Ranking 4 shapes of H₆⁵⁺

Shape I: Sites 1–6 are fixed at (0,1,1), (1,0,1), (1,1,0), (1,1,2), (2,2,0) and (2,2,2), in units of 2.8/√2.
Shape II: Sites 1–6 are fixed at (0,1,0), (0,1,2), (0,2,1), (1,0,0), (1,1,1) and (2,2,1), in units of 2.8/√2.
Shape III: Sites 1–6 are fixed at (0,0,1), (0,1,0), (0,2,1), (1,1,1), (1,2,2) and (2,2,1), in units of 2.8/√2.
Shape IV: Sites 1–6 are fixed at (0,1,1), (1,0,1), (1,1,0), (2,2,0), (2,3,1) and (3,2,1), in units of 2.8/√2.
Each site holds a proton. An electron in ℝ³ has H = −½Δ − Σ Zᵢ/rᵢ in atomic units, Zᵢ being the 6 charges and rᵢ its distances to them. How do I, II, III and IV rank by the ground energy E, and by E + U with the nuclear repulsion U?

Bounds are rounded outwards (lower ones down, upper ones up). Differences and the percentage come from the printed bounds.

First, each one's point group, its repulsion, and the upper bound from an atomic orbital exp(−Zᵢrᵢ) on the best site:
I (C₂v): U = 7/2.8 + 2/√15.68 + 6/√23.52 is in [4.242255, 4.242256]. Site 3 feels the potential 3/2.8 + 1/3.96 + 1/4.85 ≈ 1.53, and gives E ≤ −2.01.
II (C₁): U = 8/2.8 + 2/√15.68 + 5/√23.52 is in [4.393201, 4.393202]. Site 5 feels the potential 5/2.8 ≈ 1.79, and gives E ≤ −2.26.
III (C₂): U = 9/2.8 + 2/√15.68 + 3/√23.52 + 1/5.6 is in [4.516522, 4.516523]. Site 4 feels the potential 5/2.8 ≈ 1.79, and gives E ≤ −2.26.
IV (C₂v): U = 7/2.8 + 4/√23.52 + 2/5.6 + 2/√39.2 is in [4.001367, 4.001368]. Site 3 feels the potential 3/2.8 + 2/4.85 ≈ 1.48, and gives E ≤ −1.96.

By Lieb's monotonicity theorem, E can't fall if none of the 15 distances shrinks. No matching of equal nuclei does that for any two of I, II, III and IV.

Write E = −k²/2. Relative to −½Δ + k²/2, each k/rᵢ has the eigenvalue 1/n on the nth shell of Sturmians (hydrogen orbitals with exponent k) about its site. Raising these to 1/(N+1) past shell N can only strengthen the attraction, and dropping them only weaken it, so finite matrices enclose E (Birman–Schwinger). The table has these enclosures, and how many of the 6 pairs they order.
N | I | II | III | IV | by E | by E+U | time
2 | [−3.59, −1.27] | [−3.59, −1.32] | [−3.59, −1.35] | [−3.58, −1.18] | 0 | 0 | 60 ms
4 | [−2.41, −1.96] | [−2.47, −2.09] | [−2.49, −2.12] | [−2.32, −1.76] | 0 | 0 | 80 ms
6 | [−2.289, −2.204] | [−2.392, −2.341] | [−2.413, −2.361] | [−2.16, −2.02] | 5 | 4 | 0.2 s
8 | [−2.273, −2.245] | [−2.380, −2.357] | [−2.401, −2.379] | [−2.132, −2.094] | 5 | 6 | 0.9 s

N = 8 leaves open II/III in E. The ground state is invariant under its point group, and the same shells give a floor ρ under the second invariant level. So an invariant Gaussian trial function with variance σ² has Temple's E ≥ ⟨H⟩ − σ²/(ρ − ⟨H⟩).
II: 678 functions (18 s) give E ≤ ⟨H⟩ ≤ −2.3714186 and σ² ≤ 3.06×10⁻⁵; with ρ = −2.01, E(II) ≥ −2.3714186 − 3.06×10⁻⁵/0.3614186 ≥ −2.371504.
III: 364 functions (11 s) give E ≤ ⟨H⟩ ≤ −2.3927147 and σ² ≤ 3.72×10⁻⁵; with ρ = −2, E(III) ≥ −2.3927147 − 3.72×10⁻⁵/0.3927147 ≥ −2.392810.

With the best bounds above, the differences in E are II − III in [0.02121, 0.02140], I − II in [0.098, 0.127] and IV − I in [0.113, 0.179]. So III < II < I < IV. The widest enclosure is 15% of the least difference between III and IV, 0.2607147. The differences in E + U are I − IV in [0.061, 0.128], II − I in [0.024, 0.053] and III − II in [0.10192, 0.10212]. So IV < I < II < III.